A spin glass with unequal bonds on the Cairo pentagonal lattice, repeating every 24 sites

The infinite Cairo pentagonal lattice has sites (0,0), (4,4) of type A and (1,−3), (−3,−1), (3,1), (−1,3) of type B, repeated with periods (8,0) and (0,8), with metric R² = x² + y². Spins σ = ±1 have H = −Σ J σσ′, with bonds on the pairs at R² = 8 and those at 10. The couplings have periods (16,0) and (0,16). A cell's sites are a (1,−3), b (9,−3), c (−3,−1), d (5,−1), e (0,0), f (8,0), g (3,1), h (11,1), i (−1,3), j (7,3), k (4,4), l (12,4), m (1,5), n (9,5), o (−3,7), p (5,7), q (0,8), r (8,8), s (3,9), t (11,9), u (−1,11), v (7,11), w (4,12), x (12,12). Two letters name a bond, which may cross into the next cell. Unless listed, J = 1.

Sample 1: J = −1 on ae, ei, im, qu; J = −2 on jn; J = 2 on bf, fj, il, rv, vw; J = −3 on kp, qs, tx; J = 3 on dw, gk, km, ln, ps, rt.
Sample 2: J = −1 on aw, df, jk, qu; J = 2 on au, bv, ce, eg, il, im, jn, nr, rv, vw; J = 3 on bx, dg, fh, gk, km, ln, ps, qs, sw.
Sample 3: J = −1 on ae, bv, df, dg, fj, jk, km, kp, rv; J = −2 on bf; J = 2 on aw, ch, cx, nr, ux; J = −3 on ce, gk, il, qs, tx; J = 3 on au, eg, ei, im, mq, pr, qu, vw.
Sample 4: J = −1 on au, cx, eg, jn, ln, lo, qs, vw; J = −2 on bv, dg, dw, jk; J = 2 on bx, fh, oq, ps, qu, rt; J = −3 on fj, nr, tx; J = 3 on aw, bf, ce.

Bound each sample's ground-state energy per cell, E₀, over all configurations of the infinite lattice.

Per cell, E = −S + 2W, where S is the sum of the strengths |J|, and W is that sum over the broken (positive) terms. A loop with a negative product of J is frustrated: it must break a bond. If such loops are weighted so that those through each term add to at most its strength, their total weight is at most W. Those tried here repeat no letter, and loops must close in the infinite lattice.

Sample 1 has S = 64. Its shortest candidates have 5 terms (aecxu, aegdw, bvrtx, ceilh, fhlnj, iloqm), and the best weights give W ≥ 4. Breaking ae, bv, hl, im in every cell would pay for these, but gives bfdwvrtx no break. Allowing up to 8, 9 terms (28, 38 candidates) gives 29/6, 5.
The certificate puts weight 1 on bvrtx; 1/2 on aegdw, aecxu, ceilh, fhlnj, iloqm, chfdwvrtx, egkpsqoli, ilnrtxuqm. So E₀ ≥ −64 + 2·5 = −54.
Setting σ = −1 only on c, e, l, n, p, r, s, t, u, v, w, and reversing all spins with each step of (16,0) or (0,16), breaks bx, cx, eg, hl, im, so W = 5 and E₀ = −54. The shortest loops proved 80% of W. A ground state can break terms with spare strength only at zero density, and here these are au, aw, bf, df, dg, dw, fj, gk, jk, jn, km, kp, ln, nr, ot, pr, ps, qs, qu, rt, rv, sw, tx, vw.

Sample 2 has S = 68. Its shortest candidates have 5 terms (aegdw, bfdwv, jkprn, oquxt), and the best weights give W ≥ 3. Breaking dw, jk, oq in every cell would pay for these, but gives dfjnrpkg no break. Allowing up to 8, 9 terms (22, 32 candidates) gives 15/4, 4.
The certificate puts weight 1 on aegdw, oquxt, dfjnrpkg, jkmqswvrn. So E₀ ≥ −68 + 2·4 = −60.
Setting σ = +1 on the whole cell breaks aw, df, jk, qu, so W = 4 and E₀ = −60. The shortest loops proved 75% of W. Strength is spare on au, bf, bv, bx, ce, ch, cx, dg, eg, ei, fh, gk, hl, il, im, km, ln, lo, ps, qs, rt, rv, sw, vw.

Sample 3 has S = 72. Its shortest candidates have 5 terms (auqsw, bfdwv, bfhcx, bvrtx, dfjkg, fhlnj, iloqm, kmqsp, oquxt, prvws), and the best weights give W ≥ 11/2. Breaking km, oq, sw in every cell and bv, bx, df, fh, fj in 1/2 of the cells would pay for these, but gives egkpsqmi no break. Allowing up to 8, 9 terms (30, 38 candidates) gives 11/2, 6.
The certificate puts weight 1 on auqsw, iloqm; 1/2 on bvrtx, bfhcx, bfdwv, dfjkg, fhlnj, egkpsqmi, jkmqsprn, auqmkprvw. So E₀ ≥ −72 + 2·6 = −60.
Setting σ = −1 only on e, f, g, i, m, q, u, v, w, x, and reversing all spins with each step of (0,16), breaks bv, fh, jk, kp, oq, sw, so W = 6 and E₀ = −60. The shortest loops proved 92% of W.

Sample 4 has S = 62. Its shortest candidates have 5 terms (aegdw, bfdwv, bfhcx, dfjkg, egkmi, fhlnj, iloqm, jkprn, kmqsp, lnrto, oquxt, prvws), and the best weights give W ≥ 7.
The certificate puts weight 1 on aegdw, bfhcx, dfjkg, fhlnj, kmqsp, oquxt, prvws. So E₀ ≥ −62 + 2·7 = −48.
Setting σ = +1 only on d, j, o, q, r, t, u, v breaks cx, df, eg, ln, mq, pr, ux, so W = 7 and E₀ = −48. Strength is spare on au, aw, bf, bv, bx, ce, dw, ei, fj, il, im, jk, lo, nr, oq, qu, rt, tx.

All this took 3 s.